The anatomy of a DQG certificate for AlNC with Al–N at 2.7 Å, (10e, 10o)

The model geometry is linear, with these bond lengths in Å: Al–N 1.87; C–N 1.18. From there Al–N is set to 2.7 Å, the pieces moving rigidly. H is the Coulomb Hamiltonian of 10 electrons in the 10 natural orbitals of a ¹A₁ CASSCF/cc-pVDZ solution, with 8 inner orbitals (6 a₁, 1 b₁, 1 b₂) kept full. This finite model is defined by its integrals in double precision, and its lower bounds say nothing about the continuum.

Orbitals (C2v labels; main atomic weights):
1 (a₁): σ(C–N); C 2s 69%, N 2p 20%
2 (a₁): σ(C–N); C 2p 51%, N 2p 32%
3 (b₁), 4 (b₂): π(C–N); N 2p 63%, C 2p 36%
5 (a₁): Al 3sσ
6 (b₁), 7 (b₂): π*(C–N); C 2p 59%, N 2p 36%
8 (b₁), 9 (b₂): Al 3pπ
10 (a₁): σ*(C–N); C 2p 36%, N 2p 21%, C 2s 20%

The determinant Φ with occupations |2222200000⟩ lies at −334.1763 hartree. E is H's lowest singlet eigenvalue, in millihartree (mEh) from there, and −E will be called the correlation energy. Which spin and symmetry blocks of the D, Q and G conditions carry the lower bound, and which squares hold its slack?

Energy bounds are rounded outwards (lower ones down, upper ones up). The gaps and percentages that follow come from the printed numbers, except the channels' shares in Φ and Ψ, which are rounded to add up to 100%.

⟨H⟩ is linear in the one- and two-electron density matrices (the moments), so its minimum under conditions that every state obeys is a lower bound, here certified in interval arithmetic. The minimizing moments are called the optimum. With annihilators a, occupations n = a†a and their total N, ⟨B†B⟩ ≥ 0 for any linear combination B of monomials aa (D), a†a† (Q) or a†a (G). The moments are spin-invariant, and obey the sum rules ⟨X(N − 10)⟩ = ⟨XS_z⟩ = 0 for X = 1 or a†a. So the 10 electrons form 15 singlet and 30 triplet pairs, as do the 10 holes. The singlet operators are P(p,q) = (a_p↑a_q↓ + a_q↑a_p↓)/√2, P(p,p) = a_p↑a_p↓ and C(p,q) = (a†_p↑a_q↑ + a†_p↓a_q↓)/√2, and the triplets are represented by R(p,q) = a_p↑a_q↑ and M(p,q) = a†_p↑a_q↓. Each condition thus splits into a singlet and a triplet channel, which are matrices with a row for each operator.

Full CI (4,984 ¹A₁ functions) gives a state Ψ with the leading weights |2222200000⟩ 0.888, |2222000200⟩ 0.024, |2222000020⟩ 0.024, |2211211000⟩ 0.015, |2202220000⟩ 0.011, |2220202000⟩ 0.011 and occupations 1.989, 1.983, 1.950, 1.950, 1.893, 0.055, 0.055, 0.054, 0.054, 0.017. Ψ proves E ≤ −143.47 and is numerically exact, so a lower bound's gap to that is its own slack. DQG gives E ≥ −162.86 in 0.6 s, a gap of 19.39 mEh, or 14% of the correlation energy.

The multipliers found write H − L = Σ w B†B, with L the bound and w ≥ 0 in mEh, up to the sum rules and the spin average. So in Φ the squares add up to −L = 162.86 mEh. These are the largest, with the leading terms of each normalized B (all such details are uncertified).
block | terms of B that annihilate Φ | its other terms | w | ⟨B†B⟩ in Φ | product
G singlet A₁ | 0.74 C(2,10) + 0.37 C(3,6) − 0.37 C(4,7) + … | 0.15 C(6,3) − 0.15 C(7,4) − 0.14 C(1,1) + 0.10 C(10,2) + 0.08 C(3,3) + … | 1517 | 0.055 | 83.4
Q singlet A₁ | 0.97 P†(5,5) + … | 0.17 P†(8,8) + 0.17 P†(9,9) − 0.04 P†(6,8) − 0.04 P†(7,9) + … | 422 | 0.058 | 24.5
Q singlet A₁ | 0.88 P†(1,1) − 0.36 P†(1,2) + 0.17 P†(2,2) + … | 0.10 P†(6,6) + 0.10 P†(7,7) + 0.03 P†(6,8) + 0.03 P†(7,9) + 0.03 P†(10,10) | 477 | 0.022 | 10.5
G triplet A₁ | 0.68 M(2,10) − 0.31 M(10,10) + 0.29 M(3,6) + … | −0.06 M(6,3) + 0.06 M(7,4) − 0.05 M(10,2) − 0.03 M(10,1) − 0.01 M(8,3) + … | 808 | 0.011 | 8.89
That is 78% of the sum.

In Ψ they add up to the gap, and the bound would be exact if every B annihilated Ψ. These are the largest there.
block | terms of B that annihilate Φ | its other terms | w | ⟨B†B⟩ in Ψ | product
G singlet A₁ | 0.46 C(8,8) + 0.46 C(9,9) − 0.34 C(10,10) + … | 0.49 C(5,5) − 0.26 C(2,2) − 0.09 C(3,3) − 0.09 C(4,4) + … | 1396 | 0.0014 | 1.95
D triplet A₁ | 0.71 R(2,10) + 0.45 R(3,6) − 0.45 R(4,7) + … | none above 0.01 | 1190 | 0.0016 | 1.90
Q singlet A₁ | 0.88 P†(1,1) − 0.36 P†(1,2) + 0.17 P†(2,2) + … | 0.10 P†(6,6) + 0.10 P†(7,7) + 0.03 P†(6,8) + 0.03 P†(7,9) + 0.03 P†(10,10) | 477 | 0.0036 | 1.72
Q singlet A₁ | 0.97 P†(5,5) + … | 0.17 P†(8,8) + 0.17 P†(9,9) − 0.04 P†(6,8) − 0.04 P†(7,9) + … | 422 | 0.0032 | 1.35
That is 36% of the sum.

Each channel's share of those two sums, over all its squares before rounding, and the bound without it:
channel | rows | in Φ | in Ψ | E ≥ without it | factor on the gap
D singlet | 55 | 6% | 10% | −167.9 | ×1.26
D triplet | 45 | < 1% | 10% | −166.1 | ×1.17
Q singlet | 55 | 24% | 19% | −178.1 | ×1.79
Q triplet | 45 | < 1% | 2% | −163.06 | ×1.01
G singlet | 100 | 62% | 46% | −1830 | ×87.0
G triplet | 100 | 8% | 13% | −192.3 | ×2.52

Without the G singlet, the optimum violates G, for example on orbitals 3 [π(C–N)], 5 [Al 3sσ] and 6 [π*(C–N)]. Take B₁ = a†₅↑a₃↑ and B₂ = a†₅↑a₆↑.
rounded mean of | Ψ | optimum
B₁†B₁ = n₃↑(1−n₅↑) = n₃↑ − n₃↑n₅↑ | 0.052 | 0.335
B₂†B₂ = (1−n₅↑)n₆↑ = n₆↑ − n₅↑n₆↑ | 0.002 | 0.041
B₁†B₂ = (1 − n₅↑)a†₃↑a₆↑ | 0.000 | 0.265
In the last column the cross term's size exceeds the Cauchy–Schwarz limit √(0.335×0.041) = 0.117. For B = B₁ − B₂, ⟨B†B⟩ = 0.335 + 0.041 − 2×0.265 = −0.154, against 0.054 in Ψ.

Without the G triplet, the optimum violates G, for example on orbital 5 [Al 3sσ]. For B = a†₅↑a₅↓, B†B = (1−n₅↑)n₅↓ = n₅↓ − n₅↑n₅↓ has the rounded mean 0.000 in Ψ, but −0.050 in that optimum.

Without the Q singlet, the optimum violates Q, for example on orbitals 3 [π(C–N)] and 6 [π*(C–N)]. Take B₁ = a†₆↑a†₆↓ and B₂ = a†₃↑a†₃↓.
rounded mean of | Ψ | optimum
B₁†B₁ = (1−n₆↑)(1−n₆↓) = 1 − n₆↑ − n₆↓ + n₆↑n₆↓ | 0.960 | 0.959
B₂†B₂ = (1−n₃↑)(1−n₃↓) = 1 − n₃↑ − n₃↓ + n₃↑n₃↓ | 0.013 | 0.009
B₁†B₂ = a₆↓a₆↑a†₃↑a†₃↓ = a†₃↑a†₃↓a₆↓a₆↑ | −0.108 | −0.127
In the last column the cross term's size exceeds the Cauchy–Schwarz limit √(0.959×0.009) = 0.093. For B = B₁ + 6B₂, ⟨B†B⟩ = 0.959 + 36×0.009 − 12×0.127 = −0.241, against 0.132 in Ψ.

Without the D singlet, the optimum violates D, for example on orbitals 5 [Al 3sσ] and 8, 9 [Al 3pπ]. Take B₁ = a₅↓a₅↑, B₂ = a₉↓a₉↑ and B₃ = a₈↓a₈↑.
rounded mean of | Ψ | optimum
B₁†B₁ = n₅↑n₅↓ | 0.946 | 0.939
B₂†B₂ = n₉↑n₉↓ | 0.025 | 0.013
B₃†B₃ = n₈↑n₈↓ | 0.025 | 0.013
B₁†B₂ = a†₅↑a†₅↓a₉↓a₉↑ | −0.154 | −0.157
B₁†B₃ = a†₅↑a†₅↓a₈↓a₈↑ | −0.154 | −0.157
B₂†B₃ = a†₉↑a†₉↓a₈↓a₈↑ | 0.025 | −0.026
For B = B₁ + 2B₂ + 2B₃, the last column gives ⟨B†B⟩ = 0.939 + 4×0.013 + 4×0.013 − 4×0.157 − 4×0.157 − 8×0.026 = −0.421, against 0.114 in Ψ.

Without the D triplet, the optimum violates D, for example on orbitals 3 [π(C–N)] and 6 [π*(C–N)]. For B = a₆↑a₃↑, B†B = n₃↑n₆↑ has the mean 0.004 in Ψ, but −0.002 in that optimum.

Dropping a single symmetry block of G gives these lower bounds, and factors on the gap.
symmetry | rows | singlet | triplet
A₁ | 34 | −1787 (×84.8) | −189.0 (×2.35)
A₂ | 18 | −167.9 (×1.26) | −162.89 (×1.00)
B₁ | 24 | −171.6 (×1.45) | −163.19 (×1.02)
B₂ | 24 | −171.6 (×1.45) | −163.19 (×1.02)